Barta bounds for the 1sσ level of PH¹⁵⁺ at R = 0.2

An electron in ℝ³ has H = −½Δ − 15/r_A − 1/r_B in atomic units, with A and B fixed 0.2 apart. With ξ = (r_A+r_B)/0.2 and η = (r_B−r_A)/0.2, 1sσ is f(ξ)g(η), where f has no node and g has no node. We enclose its energy E without any integral.

Bounds are rounded outwards (lower ones down, upper ones up). Gaps come from the printed bounds.

The atomic ψ = exp(−15r_A) has Hψ/ψ = −225/2 − 1/r_B, which has no floor. With both cusps, exp(−15r_A − r_B) has Hψ/ψ = −113 − 15cos θ, where AB subtends θ at the electron, so −128 ≤ E ≤ −98.

For E = −50p², 2r_Ar_B(H−E) acts on fg as the sum of
X = −(ξ²−1)∂² − 2ξ∂ + p²(ξ²−1) − 3.2ξ and Y = −(1−η²)∂² + 2η∂ + p²(1−η²) − 2.8η.
X's lowest eigenvalue α and Y's lowest β grow with p and cancel at 1sσ, so α + β ≥ 0 at some p proves E ≥ −50p². By Barta's inequality they lie within the ranges of Xf/f and Yg/g for positive trial functions.

From below, take p = 1.545, t = (ξ−1)/(ξ+1) in [0,1), and f = (ξ+1)^(0.04) e^(−1.545ξ). Then Xf/f has the term (3.09×1.04 − 3.2)ξ ≥ 0.0136, and the rest is −0.1636 − 0.0016t, which runs from −0.1636 at t = 0 to −0.1652 at 1. Adding the ξ term's 0.0136, α ≥ −0.152.
Put g = exp(∫v dη) with v = 1.4 + 0.1η. Then Yg/g = 2.3870 − 2.8η − 2.3870η² − (1−η²)(2.06 + 0.28η + 0.01η²) + 2η(1.4 + 0.1η)
= 0.3270 − 0.28η − 0.1370η² + 0.28η³ + 0.01η⁴,
whose turning and end values are 0.2000 at η = −1, 0.4002 at −0.44, 0.1612 at 0.75 and 0.2000 at 1. So β ≥ 0.161, α + β ≥ 0.009, and E ≥ −50(1.545)² ≥ −119.4. Here and below, coefficients are shown rounded, but each step and value uses the exact ones.

From above, take p = 1.525, and f = (ξ+1)^(0.04) e^(−1.525ξ). Then Xf/f has the term (3.05×1.04 − 3.2)ξ ≤ −0.028, and the rest is −0.162 − 0.0016t, which runs from −0.1620 at t = 0 to −0.1636 at 1. Adding the ξ term's −0.028, α ≤ −0.190.
Put g = exp(∫v dη) with v = 1.46 + 0.02η. Then Yg/g = 2.3256 − 2.8η − 2.3256η² − (1−η²)(2.1516 + 0.0584η + 0.0004η²) + 2η(1.46 + 0.02η)
= 0.1740 + 0.0616η − 0.1344η² + 0.0584η³ + 0.0004η⁴,
whose turning and end values are −0.0800 at η = −1, 0.1820 at 0.28 and 0.1600 at 1. So β ≤ 0.183, α + β ≤ −0.007, and E ≤ −50(1.525)² ≤ −116.2.

At p = 1.545, β's floor 0.161 becomes −2.60 without the coefficient 1.4 and 0.00 without the coefficient 0.1. Without (ξ+1)^(0.04), Xf/f would fall like −0.11ξ and give no bound.

Tuning p and the polynomials in the two exponents, of the listed degrees in t and η, gives these bounds on E. It starts from a fit to the finite-difference results below. The slack is how far the floors lie under α and β at the true p.
degrees | lower | upper | gap/(−E) | slack under α, β | time
0, 0 | −415 | −28 | 329% | 0.002, 3 | 5 ms
0, 1 | −129 | −116 | 11% | 0.002, 0.2 | 30 ms
1, 2 | −118.6 | −117.3 | 1.1% | 2×10⁻⁵, 0.03 | 50 ms
1, 3 | −117.68 | −117.42 | 0.22% | 2×10⁻⁵, 0.005 | 60 ms
2, 4 | −117.511 | −117.461 | 0.043% | <10⁻⁶, 0.0009 | 60 ms
3, 6 | −117.4778 | −117.4761 | 0.0014% | <10⁻⁶, 2×10⁻⁵ | 0.1 s
4, 8 | −117.476906 | −117.476882 | 2.0×10⁻⁵% | <10⁻⁶, <10⁻⁶ | 0.1 s

Finite differences, uncertified, give E ≈ −117.477 and α = −β ≈ −0.1784. At degree 2, the best Yg/g touches its floor at −1.00 (weight 0.11) and 0.75 (weight 0.89), the weights being the Lagrange multipliers of the search for the highest floor. As a distribution these have ⟨η⟩ = 0.56 and ⟨η²⟩ = 0.61, against the true 0.66 and 0.55.